Ground-state conditions on ⟨X⟩ for the transverse-field Ising antiferromagnet on the J₁–J₂ square lattice, J = (1, 0.5), h = 3.5

Spins 1/2 with Pauli matrices X, Y, Z sit on the infinite J₁–J₂ square lattice. Its 2D cell has one site (A), and A(1,0) is A shifted by (1,0) cells. Each cell's four bonds form two symmetry classes:
class 1, J₁ = 1: A–A(1,0), A–A(0,1) (first neighbours, making a connected net)
class 2, J₂ = 0.5: A–A(1,1), A–A(1,−1) (second neighbours, making separate nets)
H = Σ J ZᵢZⱼ − h Σ Xᵢ counts each bond once, with h = 3.5. Bound x, the mean of ⟨X⟩ over the sites, from both sides, for every periodic state that has the least energy per site, e.

Bounds and ranges are rounded outwards (lower ends down, upper ends up). Widths and percentages come from the printed numbers.

Let z₁, z₂ be the means of ⟨ZZ⟩ over each class and x that of ⟨X⟩ over the sites. Then e = 2z₁ + z₂ − 3.5 x. A ground state is stationary, ⟨[H, O]⟩ = 0 for any local O. It is also stable, ⟨P†[H, P]⟩ ≥ 0, as no local operator P can lower its energy (Bratteli–Kishimoto–Robinson). Both conditions are linear in the state, so they survive averaging over symmetries.

Call A site 0 and its neighbours A(1,0), A(−1,0), A(0,1), A(0,−1), A(1,1), A(1,−1), A(−1,1), A(−1,−1) sites 1 to 8. Then
  [H, Z₀]/2i = 3.5 Y₀
  [H, Y₀]/2i = −3.5 Z₀ − X₀Z₁ − X₀Z₂ − X₀Z₃ − X₀Z₄ − 0.5 X₀Z₅ − 0.5 X₀Z₆ − 0.5 X₀Z₇ − 0.5 X₀Z₈
For P = aZ₀ + ibY₀, stability reads a²(3.5 x) + 2ab(3.5) + b²(3.5 x − 4z₁ − 2z₂) ≥ 0 for all real a and b. So x > 0 and, since |⟨ZZ⟩| ≤ 1, the determinant gives 3.5 x² + 6x ≥ 3.5. That alone proves x ≥ 0.459.
Stationarity of Y₀Z₁, with equivalent strings merged, is
  −x + 3.5 ⟨Y₀Y₁⟩ − 3.5 z₁ − ⟨X₀Z₁Z₂⟩ − 2⟨X₀Z₁Z₃⟩ − ⟨X₀Z₁Z₅⟩ − ⟨X₀Z₁Z₇⟩ = 0.

Any state bounds e from above. These repeat a unit along the given cell vectors, perhaps with commuting or disjoint gates on top, so that interval arithmetic can evaluate them on the infinite lattice.
optimized unit | repeated by | e ≤
one unentangled spin | (1,0) (0,1) | −3.5 + 10⁻⁶
one spin with 4 commuting gates exp(−iθSᶻSᶻ), one a bond, in local axes | (1,0) (0,1) | −3.6322
one 16-site cluster | (4,0) (0,4) | −3.6027
one 16-site cluster joined by three 4-site gates | (4,0) (0,4) | −3.6324

The matrix ⟨P†Q⟩ over any list of operators is positive semidefinite in every state. A ground state averaged over symmetries keeps its energy, so entries can be equated under translations and 8 point operations, and many vanish or coincide by spin symmetries and time reversal. Optimizing over the remaining entries, or moments, is a semidefinite program, whose dual certificate is verified in interval arithmetic. The list is centred on A, with 1 included, and reach is the sum of an operator's sites' distances from the centre, in bonds. This positivity uses X, Y, Z to reach 2 (75); H's own bond strings to reach 2 (20); other Pauli strings on bonds to reach 1 (64); products of spins two steps apart to reach 2 (288). Stability uses X, Y, Z to reach 2 (75); bond strings to reach 1 (72). The equations come from those short products O of two listed operators whose commutator needs no new moment. Each row minimizes and maximizes x, and also e where no trial energy is assumed.
row | constraints | moments | equations | x | width, of the possible 2 | e | seconds for x
1 | positivity, and e at most the unentangled state's | 1070 | 0 | 0.866 to 1.000 | 6.7% | ≥ −3.6387 | 4
2 | positivity, and e at most the best trial state's | 1070 | 0 | 0.952 to 0.981 | 1.5% | ≥ −3.6387 | 6
3 | positivity and stationarity, with no trial state | 1070 | 23 | −0.911 to 0.971 | 94% | −3.6387 to 4.0497 | 3
4 | row 3, and stability for P on one site | 1070 | 23 | 0.918 to 0.971 | 2.7% | −3.6387 to −3.5048 | 4
5 | row 3, and stability for sums of one-site operators | 1122 | 32 | 0.963 to 0.970 | 0.35% | −3.6379 to −3.6255 | 5
6 | row 5, with bond strings in those sums | 1488 | 95 | 0.967 to 0.970 | 0.15% | −3.6379 to −3.6364 | 8
7 | row 6 without stationarity | 1488 | 0 | 0.966 to 0.970 | 0.20% | −3.6385 to −3.6361 | 10
8 | row 6, and e at most the best trial state's | 1488 | 95 | 0.967 to 0.970 | 0.15% | ≥ −3.6379 | 8
9 | row 8 with longer lists | 3594 | 195 | 0.968 to 0.970 | 0.10% | ≥ −3.6375 | 63

Row 9 takes X, Y, Z to reach 4 (243); H's own bond strings to reach 4 (72); other Pauli strings on bonds to reach 2 (160) for positivity and X, Y, Z to reach 3 (147) for stability. The trial energy alone (row 2) leaves a window of 0.029, stability and stationarity alone (row 6) leave 0.003, and together (row 8) they leave 0.003. With no wavefunction at all, the conditions prove e ≤ −3.6364, which beats every trial state here.

The rows' certificates aren't printed. Row 9 gives the best lower bound on e, and row 6 the best upper one. So −3.6375 ≤ e ≤ −3.6364. Diagonalizing 16 sites with periods (4,0) (0,4) gives an uncertified −3.6418, which the lower bound rules out for the infinite lattice.
The result is 0.968 ≤ x ≤ 0.970, from row 9. The unentangled state has 1.000, which is ruled out, and the best trial state has 0.970. Row 8 also bounds other symmetry-averaged means:
mean | proved range
z₁ | −0.107 to −0.105
z₂ | −0.037 to −0.032
ZZ on A–A(2,0) (2 steps apart) | 0.019 to 0.028
ZZ on A–A(2,1) (2 steps apart) | 0.009 to 0.015
ZZ on A–A(3,0) (3 steps apart) | −0.018 to 0.005
ZZ on A–A(3,1) (3 steps apart) | −0.012 to 0.004

At other fields, row 6 needs no trial state to give:
h | x | e | width of e's range, relative to its lower end
0.5 | 0.262 to 0.758 | −1.0752 to −0.7746 | 28%
1.5 | 0.832 to 0.898 | −1.7635 to −1.7311 | 1.8%
2.5 | 0.942 to 0.949 | −2.6796 to −2.6746 | 0.19%
4.5 | 0.979 to 0.980 | −4.6124 to −4.6117 | 0.015%
5.5 | 0.985 to 0.986 | −5.5950 to −5.5946 | 0.0071%
7.5 | 0.991 to 0.992 | −7.5727 to −7.5724 | 0.0040%